Relaxation rate of a facilitated spin chain

In equilibrium the sites of an infinite chain independently hold 0 or 1, with probabilities 1/2 and 1/2. Site i is redrawn at rate 1 if at least one of the sets {i − 1}, {i + 2} and {i + 1, i + 3} holds only 1's, and is frozen otherwise. Bound the generator's gap Δ.

All bounds are rounded outwards (lower ones down, upper ones up). The percentage width comes from the printed bounds.

Minus the generator is H = Σhᵢ, where hᵢ = g(1 − average over site i), and the rate g depends on the context, which is written with a dot for that site. A site with 111 on its right is always mobile, so that string can spread to free any site, and only constants are invariant.

On 2 free sites (in parentheses) between fixed ones, the nonzero blocks of H are
0(00,01,10,11)010 (and 5 more with this spectrum): [[1,−1,0,0], [−1,2,0,−1], [0,0,1,−1], [0,−1,−1,2]]/2, characteristic polynomial x(x − 1)(2x² − 4x + 1), eigenvalues 0, (2 − √2)/2, 1, (2 + √2)/2
0(00,01,10,11)101 (and 7 more with this spectrum): [[2,−1,−1,0], [−1,2,0,−1], [−1,0,2,−1], [0,−1,−1,2]]/2, eigenvalues 0, 1 (×2), 2
0(10,11)000 (and 1 more with this spectrum): [[1,−1], [−1,1]]/2, eigenvalues 0, 1

On 3 free sites, the slowest blocks of H are
0(001,010,011,100,101,110,111)000 (and 1 more with this spectrum): [[1,0,0,0,−1,0,0], [0,1,−1,0,0,0,0], [0,−1,2,0,0,0,−1], [0,0,0,1,0,−1,0], [−1,0,0,0,2,0,−1], [0,0,0,−1,0,2,−1], [0,0,−1,0,−1,−1,3]]/2, characteristic polynomial x(4x² − 6x + 1)²(4x² − 12x + 7), eigenvalues 0, (3 − √5)/4 (×2), (3 − √2)/2, (3 + √5)/4 (×2), (3 + √2)/2
1(000,001,010,011,100,101,110,111)000 (and 1 more with this spectrum): [[1,0,0,0,−1,0,0,0], [0,1,0,0,0,−1,0,0], [0,0,2,−1,0,0,−1,0], [0,0,−1,2,0,0,0,−1], [−1,0,0,0,2,0,−1,0], [0,−1,0,0,0,2,0,−1], [0,0,−1,0,−1,0,3,−1], [0,0,0,−1,0,−1,−1,3]]/2, characteristic polynomial x(x − 1)²(2x² − 4x + 1)(2x³ − 8x² + 8x − 1), eigenvalues 0, 0.145, (2 − √2)/2, 1 (×2), 1.40, …

Upper bounds. A test function Σₓe^(ikx)uₓ gives Δ ≤ f/S, its Dirichlet form over its variance, per site. Below, [w] is 1 where the string w occurs and 0 elsewhere. For u = [000000] at k = 0, f sums probability × rate × |change|² over one direction of each move that contributes: 00000(1→0)01 1/256 × 1/2 × 4; 00000(1→0)101 1/512 × 1/2 × 1; 00000(1→0)11 1/256 × 1/2 × 1; 10000(1→0)01 1/256 × 1/2 × 1; 1(1→0)00000 1/128 × 1/2 × 1. S is the Fourier sum of the covariances at all distances. The best few distinct bounds from each length of string, with k the best multiple of π/2 or π/3 for each u:
u | mean | covariance at distance 0, 1, … | k | S | f | Δ ≤
[0] | 1/2 | 1/4 | 0 | 1/4 | 13/64 | 13/16
[00] | 1/4 | 3/16, 1/16 | 0 | 5/16 | 15/64 | 3/4
[01] | 1/4 | 3/16, −1/16 | π | 5/16 | 9/32 | 9/10
[000] | 1/8 | 7/64, 3/64, 1/64 | 0 | 15/64 | 17/128 | 17/30
[100] | 1/8 | 7/64, −1/64, −1/64 | π/3 | 7/64 | 13/128 | 13/14
[0000] | 1/16 | 15/256, 7/256, 3/256, 1/256 | 0 | 37/256 | 17/256 | 17/37
[00000] | 1/32 | 31/1024, 15/1024, 7/1024, 3/1024, … | 0 | 83/1024 | 17/512 | 34/83
[000000] | 1/64 | 63/4096, 31/4096, 15/4096, 7/4096, … | 0 | 177/4096 | 17/1024 | 68/177
Optimizing u on 2, 3, 7, 9 sites (2, 4, 64, 256 parameters, 0.5 s) gives Δ ≤ 0.732, 0.553, 0.291, 0.256 at k = 0.

Lower bounds. Let εₘ be the least nonzero level of m consecutive terms with the worst fixed boundary. Terms more than 3 apart commute, so their products are ≥ 0, and ‖h‖ ≤ 1. Squaring the block and adding its translates, as Knabe did, then gives Δ ≥ (mεₘ − 3²)/(m − 3), which no length below makes positive. More flexibly, a semidefinite program makes Σᵢⱼhᵢhⱼ/(m − |i − j|) − γΣhᵢ/m + Y⊗1 − 1⊗Y ≥ 0 on the block, where Y acts on the excited states of m − 1 terms, within each class of strings that they connect. Over all translates Y cancels and only distant products are missing, so H² ≥ γH and Δ ≥ γ.
m | largest matrix | εₘ ≥ | that boundary | unknowns in Y | γ | seconds
4 | 16 | 0.1117 | 1…000 | 434 | 0.0309 | 0.2
5 | 32 | 0.0887 | 1…000 | 1890 | 0.0332 | 3
6 | 64 | 0.0746 | 1…000 | 7874 | 0.0333 | 82
7 | 128 | 0.0654 | 1…000 | – | not run | 0.1
8 | 256 | 0.0590 | 1…000 | – | not run | 0.6

What mattered at m = 5. Each version of that inequality is limited by a worst block state (uncertified), whose products at distance 0, 1, … add up to about the best γ, in units of its energy. With Y = 0 it has 17, 10, 32, 12, 29% of its energy on successive terms (averaged over degenerate states), whereas Y forces equal shares.
version | % of its energy in the leading contexts | products by distance | γ
Y = 0 | 0·010: 46, 0·011: 22, 0·101: 17, 0·110: 7, the rest: 8 | 1.000, −0.263, −0.885, −0.015, 0.027 | none
no products beyond distance 3 | 1·000: 87, 1·100: 10, 1·010: 1, 0·010: 1, the rest: 1 | 1.0000, −1.0472, 0.0698, 0.0095 | 0.0321
full | 1·000: 88, 1·100: 10, 1·010: 1, 0·010: 1, the rest: <1 | 1.0000, −1.0487, 0.0716, 0.0097, 0.0007 | 0.0332

So 0.0333 ≤ Δ ≤ 0.256, a width of 87% of the upper bound.